Slowest relaxation of a stirred mixture of 3 species

N particles react by
2A ⇌ B + C, k = 1 forward, 1 back
2A ⇌ 2C, k = 1 forward, 1 back
A + B ⇌ A + C, k = 1 forward, 1 back
A + B ⇌ 2C, k = 1 forward, 1 back
A + C ⇌ B + C, k = 1 forward, 1 back
B + C ⇌ 2C, k = 1 forward, 1 back
at rates k·nn′/N, or k·n(n − 1)/N for like reactants. Bound the master equation's least nonzero decay rate Δ, over all compositions, as N → ∞.

All bounds are rounded outwards (lower ones down, upper ones up). The percentage width comes from the printed bounds.

Write dp/dt = −Hp/N. Detailed balance holds at A:B:C = 1:1:1, so H is similar to a sum of positive terms hᵢⱼ, one for each pair of particles. Two particles: H = [[4,0,0,−1,−2], [0,2,−1,0,−2], [0,−1,2,−1,0], [−2,0,−1,3,−2], [−2,−1,0,−1,6]] on AA,AB,AC,BC,CC; and H = 0 on any other pair. So a pair term has norm at most 7.599.

Upper bounds. The fractions obey a′ = −4a² − ab − ac + 3bc + 3c², b′ = a² − 2ab + 2ac − 3bc + 2c², c′ = 3a² + 3ab − ac − 5c². Near an equilibrium, linear observables are eigenfunctions up to an error of order 1/√N, so each nonzero eigenvalue x of the linearized dynamics is at least Δ. Among the species present, its matrix is minus the Jacobian. For absent species it is instead minus the rate matrix of one such particle in that background, which counts as lost when a reaction leaves two of them. For example, by composition A:B:C,
0:1:0 has [[2,0,0], [0,0,0], [0,0,3]], x(x − 2)(x − 3) = 0, so Δ ≤ 2.
1:1:1 has [[10,−2,−8], [−2,5,−3], [−8,−3,11]]/3, x(3x² − 26x + 46) = 0, so Δ ≤ (13 − √31)/3 ≤ 2.478.

Lower bounds. H² sums products of pair terms that coincide (≥ 0), share one particle (T) or are disjoint (R ≥ 0). If T + tR ≥ κH for n particles and some fixed t, averaging over the n-subsets of N particles gives T + tR(n − 3)/(N − 3) ≥ κH(N − 2)/(n − 2). For large N the left side is at most H², so Δ ≥ κ/(n − 2). For n = 3, κ is the least generalized eigenvalue away from the zero mode. On the class of connected states on which H acts:
AAA,AAB,AAC,ABB,ABC,ACC,BBC,BCC,CCC: H = [[12,0,0,0,−1,−2,0,0,0], [0,8,−2,0,0,−2,−2,−2,0], [0,−2,8,0,−1,0,0,−2,−6], [0,0,0,4,−1,0,0,−2,0], [−6,0,−2,−2,7,−4,−2,0,−6], [−6,−2,0,0,−2,10,0,−2,0], [0,−2,0,0,−1,0,6,−2,0], [0,−2,−2,−2,0,−2,−2,12,−6], [0,0,−2,0,−1,0,0,−2,18]], T = [[96,0,0,2,−10,−22,2,4,6], [0,44,−20,0,4,−16,−14,−10,24], [0,−20,52,6,−6,6,10,−14,−84], [6,0,6,8,−7,8,0,−16,18], [−60,8,−12,−14,48,−34,−16,22,−90], [−66,−16,6,8,−17,72,12,−30,12], [6,−14,10,0,−8,12,18,−18,18], [12,−10,−14,−16,11,−30,−18,104,−126], [6,8,−28,6,−15,4,6,−42,222]], κ = 0.4230
So Δ ≥ 0.423.

Lower bounds on Δ as n grows. Knabe's version uses only the n-particle gap ε and the pair term's norm, and the other columns are κ/(n − 2):
n | largest matrix | gap ε of H ≥ | Knabe (ε − 7.599)/(n − 2) | t = 0 | t = 1 | t = 100 | seconds
3 | 9 | 3.984 | none | 0.423 | 0.423 | 0.423 | 0.03
4 | 14 | 5.61 | none | 0.489 | 0.620 | 1.05 | 0.03
5 | 20 | 7.035 | none | 0.529 | 0.783 | 1.48 | 0.03
7 | 35 | 10.19 | 0.5182 | 0.576 | 1.06 | 1.89 | 0.03
10 | 65 | 16.09 | 1.06 | 0.609 | 1.41 | 1.9909 | 0.04
15 | 135 | 26.8 | 1.477 | 0.632 | 1.75 | 1.9973 | 0.1
25 | 350 | 47.03 | 1.71 | 0.648 | 1.88 | 1.9985 | 0.7

So 1.9985 ≤ Δ ≤ 2, a width of 0.075% of the upper bound. A worst state (uncertified) at n = 25, t = 100 has mean composition 4:96:≈0%, against 0:100:0% for the best equilibrium above.